A two-electron ZnSe quantum dot in a magnetic field

Two electrons move in a continuous plane with ħω₀ = 5 meV of parabolic confinement and a perpendicular field of 10 T. ZnSe is modelled by one band with m* = 0.16, dielectric constant 9 and |g*| = 1.1, taking 1 hartree = 27211.4 meV and μ_B = 0.057884 meV/T as exact. Is the ground state a singlet or a triplet?

Bounds on ε, on energies and on the fields at which levels change order are rounded outwards (lower ones down, upper ones up). Percentages come from the printed bounds.

In meV, ½ħω_c = 0.057884 × 10/0.16 = 3.61775, ħω = √(5² + 3.61775²) = 6.17156, and the effective hartree is 27211.4 × 0.16/9² = 53.7509. So the relative motion is p² + r²/4 + λ/r with λ = √(53.7509/6.17156) = 2.95118. If λ/r raises its lowest level of angular momentum m by ε, the energy is 6.17156(2 + m + ε) − 3.61775m, less 1.1 × 0.057884 × 10 = 0.63672 for the triplets of odd m. Only m ≥ 0 can win.

In the free state, Bazley gives ε ≥ min(λ/⟨r⟩, 2), and first order ε ≤ λ⟨r⟩/(2m + 1). The tangent 1/r ≥ 3/2a − r²/2a³ leaves an oscillator.
m | ⟨r⟩ | Bazley | a | tangent | first order
0 | √(π/2) | 2.000 | 2 | 2.2134 + 1(√0.2622 − 1), so 1.725 | 3.699
1 | (3/2)√(π/2) | 1.569 | 2.3 | 1.9247 + 2(√0.5149 − 1), so 1.359 | 1.850
2 | (15/8)√(π/2) | 1.255 | 2.7 | 1.6395 + 3(√0.7001 − 1), so 1.149 | 1.388

Now let f be that state times n powers of r. Rayleigh–Ritz gives upper bounds, and the inner projection λ/r ≥ λ|g⟩⟨g|r|g⟩⁻¹⟨g|, on the functions g = (free Hamiltonian − energy)f, gives lower ones.
m | at λ = 0 | simple bounds | n = 8
0 | 12.343 | [24.686, 35.172] | [26.48145, 26.48146]
1 | 14.260 | [23.943, 25.678] | [24.27569, 24.27570]
2 | 17.451 | [25.196, 26.017] | [25.47819, 25.47820]
The tangent at a = 3 puts m = 3 above 25.610 even with the Zeeman term, and rises by about 1.8 for each further m. So the ground state is the m = 1 triplet, with the m = 2 singlet 1.20249 to 1.20251 meV higher. Of the listed m, the simple bounds would leave m = 0, 1 and 2 open.

The first five m have these energies at other fields, where a higher m may lie lower.
B (T) | ħω | λ | m = 0 | m = 1 | m = 2 | m = 3 | m = 4
0 | √(25 + 0²) = 5.000 | 3.279 | [22.356, 22.357] | [23.907, 23.908] | [27.178, 27.179] | [31.146, 31.147] | [35.451, 35.452]
2.5 | √(25 + 0.90444²) = 5.0811 | 3.252 | [22.646, 22.647] | [23.167, 23.168] | [25.756, 25.757] | [28.731, 28.732] | [32.365, 32.366]
5 | √(25 + 1.808875²) = 5.317145 | 3.179 | [23.487, 23.488] | [23.042, 23.043] | [25.068, 25.069] | [27.187, 27.188] | [30.293, 30.294]
15 | √(25 + 5.427²) = 7.379 | 2.699 | [30.600, 30.601] | [26.811, 26.812] | [27.484, 27.485] | [27.181, 27.182] | [29.223, 29.224]
20 | √(25 + 7.236²) = 8.795 | 2.472 | [35.299, 35.300] | [30.053, 30.054] | [30.385, 30.386] | [29.231, 29.232] | [31.109, 31.110]
30 | √(25 + 10.85²) = 11.95 | 2.121 | [45.381, 45.382] | [37.481, 37.482] | [37.453, 37.454] | [34.922, 34.923] | [36.799, 36.800]

These selected pairs of levels provably change order:
m | n | between (T) | width/upper end | time
0 and 1 | 2 | 2.75 and 9.11 | 70% | 0.46 s
0 and 1 | 3 | 3.822 and 3.836 | 0.36% | 0.29 s
0 and 1 | 4 | 3.82749 and 3.82757 | 0.0021% | 0.23 s
0 and 1 | 6 | 3.82751 and 3.82752 | 0.00026% | 0.23 s
1 and 3 | 8 | 16.41917 and 16.41918 | 6.1×10⁻⁵% | 0.29 s
1 and 2 | 8 | 28.76009 and 28.76010 | 3.5×10⁻⁵% | 0.33 s